A sum of squares for free fermions on a graph of six sites and seven bonds

The c are fermion operators, and n = c†c. There are N particles. Enclose the lowest eigenvalue E₀ of
  (a) H = −n₁ − n₆ − (c†₁c₂ + 2c†₂c₃ + c†₂c₄ + 2c†₂c₅ + c†₃c₅ + 2c†₄c₅ + c†₅c₆ + h.c.); N = 4
  (b) H = −2n₂ − 2n₅ − (3c†₁c₂ + c†₂c₃ + c†₂c₄ + c†₂c₅ + c†₃c₅ + c†₄c₅ + 3c†₅c₆ + h.c.); N = 4

Bounds are rounded outwards (lower ones down, upper ones up). Unless stated otherwise, percentages come from the rounded numbers as printed.

(a) The aim is to write the energy as a constant plus squares A†A, whose means cannot be negative. H is unchanged by complex conjugation and the site permutation (1 6)(2 5)(3 4). Average the ground state over the group that these generate, and write ≃ between operators that then have equal means. Then H ≃ −2n₁ − 4c†₁c₂ − 8c†₂c₃ − 4c†₂c₄ − 4c†₂c₅. Take
  A₁ = c₂ + c₄ − 2c₅
    A₁†A₁ = n₂ + n₄ + 4n₅ + (c†₂c₄ − 2c†₂c₅ − 2c†₄c₅ + h.c.) ≃ 5n₂ + n₃ − 4c†₂c₃ + 2c†₂c₄ − 4c†₂c₅
  A₂ = 3c†₂ + 6c†₄ + 5c†₅
    A₂†A₂ = 70 − 9n₂ − 36n₄ − 25n₅ − (18c†₂c₄ + 15c†₂c₅ + 30c†₄c₅ + h.c.) ≃ 70 − 34n₂ − 36n₃ − 60c†₂c₃ − 36c†₂c₄ − 30c†₂c₅
  A₃ = 3c†₁ + c†₂
    A₃†A₃ = 10 − 9n₁ − n₂ − (3c†₁c₂ + h.c.) ≃ 10 − 9n₁ − n₂ − 6c†₁c₂
  (Σn − 4) ≃ −4 + 2n₁ + 2n₂ + 2n₃, whose mean is 0
Let W = 6A₁†A₁ + 7A₂†A₂ + 40A₃†A₃ + 123(Σn − 4), and compare it with the energy term by term:
operator | coefficient in W | in 60H
c†₁c₂ | 40·(−6) = −240 | −240
c†₂c₃ | 6·(−4) + 7·(−60) = −444 | −480
c†₂c₄ | 6·2 + 7·(−36) = −240 | −240
c†₂c₅ | 6·(−4) + 7·(−30) = −234 | −240
n₁ | 40·(−9) + 123·2 = −114 | −120
n₂ | 6·5 + 7·(−34) + 40·(−1) + 123·2 = −2 | 0
n₃ | 6 + 7·(−36) + 123·2 = 0 | 0
1 | 7·70 + 40·10 + 123·(−4) = 398 | 0
So 60H ≃ W − 398 − 6n₁ + 2n₂ − 36c†₂c₃ − 6c†₂c₅. As ⟨W⟩ ≥ 0 and products of n's have means in [0, 1] and the other terms in [−½, ½], E₀ ≥ (−398 − 6 − 18 − 3)/60 = −85/12 ≥ −7.0834.

For an upper bound, take the state (unnormalized; a ket lists its sites' occupations, and its own creation operators stand in the order of those sites):
  |111010⟩ + 3|111001⟩ − 2|110110⟩ − 6|110101⟩ − 3|110011⟩ − 2|101110⟩ − 7|101101⟩ − 6|101011⟩ + 3|100111⟩ − 2|011101⟩ − 2|011011⟩ + |010111⟩ on sites 1, 2, 3, 4, 5 and 6, with ⟨c†₁c₂⟩ = ⟨c†₅c₆⟩ = 29/166, ⟨c†₂c₃⟩ = ⟨c†₄c₅⟩ = 32/83, ⟨c†₂c₄⟩ = ⟨c†₃c₅⟩ = 7/83, ⟨c†₂c₅⟩ = 18/83, ⟨n₁⟩ = ⟨n₆⟩ = 157/166
This gives −4·(29/166) − 8·(32/83) − 4·(7/83) − 4·(18/83) = −414/83 from the hopping and −2·(157/166) = −157/83 from the site terms. So ⟨H⟩ = −571/83 ≤ −6.8795.

Hence −7.0834 ≤ E₀ ≤ −6.8795, a gap of 4.1% of the energy that the trial state gains by hopping (4.988). Numerically (uncertified) E₀ ≈ −6.9213, so the lower bound has 79% of the slack. Of the unrounded lower bound's slack in the ground state, in shares rounded to add up, the squares in turn hold 23%, 2%, 6%, and the leftover terms 69%.

(b) H is unchanged by complex conjugation and the site permutations (3 4) and (1 6)(2 5). Average the ground state over the group that these generate, and write ≃ between operators that then have equal means. Then H ≃ −4n₂ − 12c†₁c₂ − 8c†₂c₃ − 2c†₂c₅. Take
  A₁ = c₅ − c₆
    A₁†A₁ = n₅ + n₆ − (c†₅c₆ + h.c.) ≃ n₁ + n₂ − 2c†₁c₂
  A₂ = 9c†₁ + 11c†₂
    A₂†A₂ = 202 − 81n₁ − 121n₂ − (99c†₁c₂ + h.c.) ≃ 202 − 81n₁ − 121n₂ − 198c†₁c₂
  A₃ = c†₂ + 2c†₄ + c†₅
    A₃†A₃ = 6 − n₂ − 4n₄ − n₅ − (2c†₂c₄ + c†₂c₅ + 2c†₄c₅ + h.c.) ≃ 6 − 2n₂ − 4n₃ − 8c†₂c₃ − 2c†₂c₅
  (Σn − 4) ≃ −4 + 2n₁ + 2n₂ + 2n₃, whose mean is 0
Let W = A₁†A₁ + A₂†A₂ + 20A₃†A₃ + 40(Σn − 4):
operator | in W | in 20H
c†₁c₂ | −2 − 198 = −200 | −240
c†₂c₃ | 20·(−8) = −160 | −160
c†₂c₅ | 20·(−2) = −40 | −40
n₂ | 1 − 121 + 20·(−2) + 40·2 = −80 | −80
n₁ | 1 − 81 + 40·2 = 0 | 0
n₃ | 20·(−4) + 40·2 = 0 | 0
1 | 202 + 20·6 + 40·(−4) = 162 | 0
So 20H ≃ W − 162 − 40c†₁c₂. Thus E₀ ≥ (−162 − 20)/20 = −91/10 = −9.1.

For an upper bound, take the state:
  2|111010⟩ + 2|111001⟩ − 2|110110⟩ − 2|110101⟩ − 5|101110⟩ − 4|101101⟩ − 2|101011⟩ + 2|100111⟩ − 6|011110⟩ − 5|011101⟩ − 2|011011⟩ + 2|010111⟩ on sites 1, 2, 3, 4, 5 and 6, with ⟨c†₁c₂⟩ = ⟨c†₅c₆⟩ = 29/67, ⟨c†₂c₃⟩ = ⟨c†₂c₄⟩ = ⟨c†₃c₅⟩ = ⟨c†₄c₅⟩ = 9/67, ⟨c†₂c₅⟩ = 4/67, ⟨n₂⟩ = ⟨n₅⟩ = 85/134
This gives −12·(29/67) − 8·(9/67) − 2·(4/67) = −428/67 from the hopping and −4·(85/134) = −170/67 from the site terms. So ⟨H⟩ = −598/67 ≤ −8.9253.

Hence −9.1 ≤ E₀ ≤ −8.9253, a gap of 2.7% of the energy that the trial state gains by hopping (6.388). Numerically E₀ ≈ −8.9465, so the lower bound has 88% of the slack. The squares hold 8%, 1%, 11%, and the leftover terms 80%.